A Delsarte–Yudin test of an eigenspace embedding of the Johnson graph J(10, 4) as a ground state of 1/(r² + 2) on S³⁴

N = 210 classical particles lie on the unit sphere in ℝ³⁵, and r is the chord between two. The energy E sums 1/(r² + 2) over all 21945 pairs, and E₀ is its minimum. The candidate is the vertices of the Johnson graph J(10, 4), which is distance-regular with intersection array {24, 15, 8, 3; 1, 4, 9, 16}, projected on the eigenspace 6 of its adjacency matrix and normalized.

Bounds are rounded outwards (lower ones down, upper ones up). Unlike other decimals, differences from a bound (also as percentages) use its printed value.

A vertex has 24, 90, 80, 15 others at graph distances 1, 2, 3, 4. The eigenvalue equation for the inner products t_i at distance i reads 24t₁ = 6, 1 + 8t₁ + 15t₂ = 6t₁, 4t₁ + 12t₂ + 8t₃ = 6t₂, 9t₂ + 12t₃ + 3t₄ = 6t₃, so they are 1/4, −1/10, −1/20, 2/5. Their squares sum to 6 over all vertices, which confirms the dimension 210/6 = 35.

With t = x·y = 1 − r²/2, a pair has f(t) = 1/(4 − 2t). The zonal polynomials of S³⁴ are P₁ = t, P₂ = (35t² − 1)/34, P₃ = (37t³ − 3t)/34, P₄ = (481t⁴ − 74t² + 1)/408, … Decimals are calculated from unrounded values, and then rounded.
t | partners n | f | P₂ | P₃ | P₄
−1/10 | 90 | 5/21 | −13/680 | 263/34000 | 1027/1360000
−1/20 | 80 | 10/41 | −73/2720 | 1163/272000 | 0.0020049
1/4 | 24 | 2/7 | 19/544 | −11/2176 | −149/34816
2/5 | 15 | 5/16 | 23/170 | 73/2125 | 307/85000
So E/N = ½ Σ n f = 241013/9184. The candidate's structure factors S_k = 1 + Σ n P_k are S₁ = 0, S₂ = 0, S₃ = 16539/6800, S₄ = 641823/544000, so it's a 2-design. Any configuration's S_k are sums of squares, and for h = Σ c_k P_k,
2E/N = 210c₀ − h(1) + Σ n (f − h) + Σ_(k≥1) c_k S_k.
A bound needs h ≤ f and c₁, c₂, … ≥ 0.

Interpolating f at its own −1/10, −1/10, −1/20, −1/20, 1/4, 1/4, 2/5, 2/5 gives Newton coefficients 5/21, 50/441, 1000/18081, 20000/741321, 80000/5189247, 0.008809426, 0.005505891, 0.003441182, and h = 0.251823 + 0.1276209 P₁ + 0.06314606 P₂ + 0.03065184 P₃ + 0.01428766 P₄ + 0.007195621 P₅ + 0.002327854 P₆ + 0.002017473 P₇. It proves E₀/N ≥ 26.1918, and misses the candidate by (c₃S₃ + c₄S₄ + c₅S₅ + c₆S₆ + c₇S₇)/2 ≈ 0.051.

In an ideal 3-design, the 209 partners would have Σt = −1, Σt² = 5, Σt³ = −1. Gauss quadrature puts them at the roots of 87t² + 17t − 2, that is at −0.2781, 0.0827, with weights 50.67, 158.33. Let h touch f nearby. The divided differences of f at −1/3, −1/3, 0, 0 are
order 0: 3/14, 3/14, 1/4, 1/4
order 1: 9/98, 3/28, 1/8
order 2: 9/196, 3/56
order 3: 9/392
Newton's products expand as
t + 1/3 = 1/3 + P₁
(t + 1/3)² = 44/315 + (2/3) P₁ + (34/35) P₂
(t + 1/3)²t = 2/105 + (64/333) P₁ + (68/105) P₂ + (34/37) P₃
So h = 1727/6860 + (230/1813) P₁ + (102/1715) P₂ + (153/7252) P₃. The slack f − h = (9/392)(t + 1/3)²t²/(2 − t) is nonnegative on [−1, 1). Hence E₀/N ≥ (210c₀ − h(1))/2 = (210 × 1727/6860 − 45/98)/2, and
26.2040 ≤ E₀/N ≤ 26.2428.

These bounds differ by 0.0388, which is 53% of the 0.0728 saved over random positions. Of the slack, 0.7% comes from t = −1/10, 0.2% from t = −1/20, 8.7% from t = 1/4, 24.0% from t = 2/5 and 66.4% from S₃.

Lower degrees give 26.06 (degree 1, contacts at −0.005) and 26.167 (degree 2, contacts at −1, 0.019).